Bottom of the lowest band, from local energies, in a one-dimensional lattice without a centre of inversion

A particle in the infinite continuum has H = −∇² + V, where

V = −2.5 C₁ − 2 C₂ + 2 C₃ + 3 C₄
C₁ = cos 2x
C₂ = sin 2x
C₃ = cos 3x
C₄ = sin 3x

Here x is the position times the lattice's wave number b, and energies are in units of ħ²b²/2m. Bound the least energy E₀, which is measured from V's mean.

Bounds are rounded outwards (lower ones down, upper ones up). Percentages come from the printed numbers.

Term by term V ≥ −(2.5×1 + 2×1 + 2×1 + 3×1) = −9.5, and subdividing the cell proves V ≥ v = −6.81. To improve on E₀ ≥ −6.81, write H = (∇ + ∇S)†·(∇ + ∇S) + ε, with S real and periodic. Here ε = V + ∇²S − |∇S|² is the local energy of exp(−S). The first term is nonnegative and annihilates exp(−S), so min ε ≤ E₀ ≤ max ε (Barta).

Build S from C₁, C₂, C₃ and C₄. Each symmetrized wave C below has −∇²C = tC, so its coefficient in ∇Cᵢ·∇Cⱼ is that in CᵢCⱼ times (tᵢ + tⱼ − t)/2.

wave | t | size at most
C₁ | 4 | 1
C₂ | 4 | 1
C₃ | 9 | 1
C₄ | 9 | 1
C₅ = cos x | 1 | 1
C₆ = sin x | 1 | 1
C₇ = cos 4x | 16 | 1
C₈ = sin 4x | 16 | 1
C₉ = cos 5x | 25 | 1
C₁₀ = sin 5x | 25 | 1
C₁₁ = cos 6x | 36 | 1
C₁₂ = sin 6x | 36 | 1

C₁² = 1/2 + (1/2) C₇, so |∇C₁|² = 2 − 2 C₇
C₁C₂ = (1/2) C₈, so ∇C₁·∇C₂ = −2 C₈
C₁C₃ = (1/2) C₅ + (1/2) C₉, so ∇C₁·∇C₃ = 3 C₅ − 3 C₉
C₁C₄ = (1/2) C₆ + (1/2) C₁₀, so ∇C₁·∇C₄ = 3 C₆ − 3 C₁₀
C₂² = 1/2 − (1/2) C₇, so |∇C₂|² = 2 + 2 C₇
C₂C₃ = −(1/2) C₆ + (1/2) C₁₀, so ∇C₂·∇C₃ = −3 C₆ − 3 C₁₀
C₂C₄ = (1/2) C₅ − (1/2) C₉, so ∇C₂·∇C₄ = 3 C₅ + 3 C₉
C₃² = 1/2 + (1/2) C₁₁, so |∇C₃|² = 9/2 − (9/2) C₁₁
C₃C₄ = (1/2) C₁₂, so ∇C₃·∇C₄ = −(9/2) C₁₂
C₄² = 1/2 − (1/2) C₁₁, so |∇C₄|² = 9/2 + (9/2) C₁₁

For S = s₁C₁ + s₂C₂ + s₃C₃ + s₄C₄, ε has mean −2 s₁² − 2 s₂² − 4.5 s₃² − 4.5 s₄², and its terms include C₁ times −2.5 − 4 s₁, C₂ times −2 − 4 s₂, C₃ times 2 − 9 s₃ and C₄ times 3 − 9 s₄.

The coefficients −0.625, −0.5, 2/9 and 1/3 would make ∇²S cancel V. Tuned for a term-by-term estimate, S = −0.17 C₁ − 0.17 C₂ + 0.22 C₃ + 0.22 C₄ gives
ε = −0.5512 − 1.82 C₁ − 1.32 C₂ + 0.02 C₃ + 1.02 C₄ + 0.4488 C₅ + 0.1156 C₈ − 0.4488 C₁₀ + 0.4356 C₁₂.
The waves add up to at most 5.629 in size, so E₀ ≥ −6.19.

Tuned for the true minimum, S = −0.5 C₁ − 0.37 C₂ + 0.082 C₃ + 0.14 C₄ gives
ε = −0.892258 − 0.5 C₁ − 0.52 C₂ + 1.262 C₃ + 1.74 C₄ + 0.5568 C₅ + 0.23796 C₆ + 0.2262 C₇ + 0.74 C₈ + 0.0648 C₉ − 0.60204 C₁₀ − 0.057942 C₁₁ + 0.10332 C₁₂.
At x = π, ε ≈ −3.11, and subdivision proves −3.12 ≤ ε ≤ 2.3 everywhere.

Since min ε is concave in S, it can be maximized numerically, and then proved by subdivision. The listed waves join S in order of their terms' sizes in the last ε above. The shortfall is measured from the upper end of −2.5878754 ≤ E₀ ≤ −2.5878753, which Ritz's method and a Schur complement give in 53 fully symmetric functions (the ground state is positive, so it has that symmetry).

waves in S | rounded coefficients of C₁, C₂, C₃, C₄ | E₀ ≥ | relative shortfall | time
C₁, C₂, C₃ and C₄ | −0.50, −0.38, 0.081, 0.13 | −3.102 | 20% | 20 ms
+ C₈, C₁₀ | −0.58, −0.46, 0.12, 0.20 | −2.757 | 6.5% | 50 ms
+ C₅, C₆, C₇ | −0.35, −0.32, 0.099, 0.11 | −2.5922 | 0.17% | 49 ms
+ C₉, C₁₁, C₁₂ | −0.36, −0.30, 0.088, 0.12 | −2.5919 | 0.16% | 50 ms
+ 12 more from the previous row's ε | −0.35, −0.28, 0.081, 0.12 | −2.587911 | 0.0014% | 0.2 s

Add one wave to C₁, C₂, C₃ and C₄ and optimize again, for six of the eight others. C₅ with a rounded coefficient of 0.86 gives E₀ ≥ −2.996 (removing 21% of the shortfall), C₈ with 0.080 gives −2.925 (34%), C₁₀ with −0.031 gives −2.773 (64%) and C₁₂ with 0.015 gives −2.894 (40%). C₆ and C₇ each remove little or nothing.

Second-order perturbation theory gives −2.5²×(1/2)/4 − 2²×(1/2)/4 − 2²×(1/2)/9 − 3²×(1/2)/9 ≈ −2.003, which is provably too high, by about 23% of |E₀|.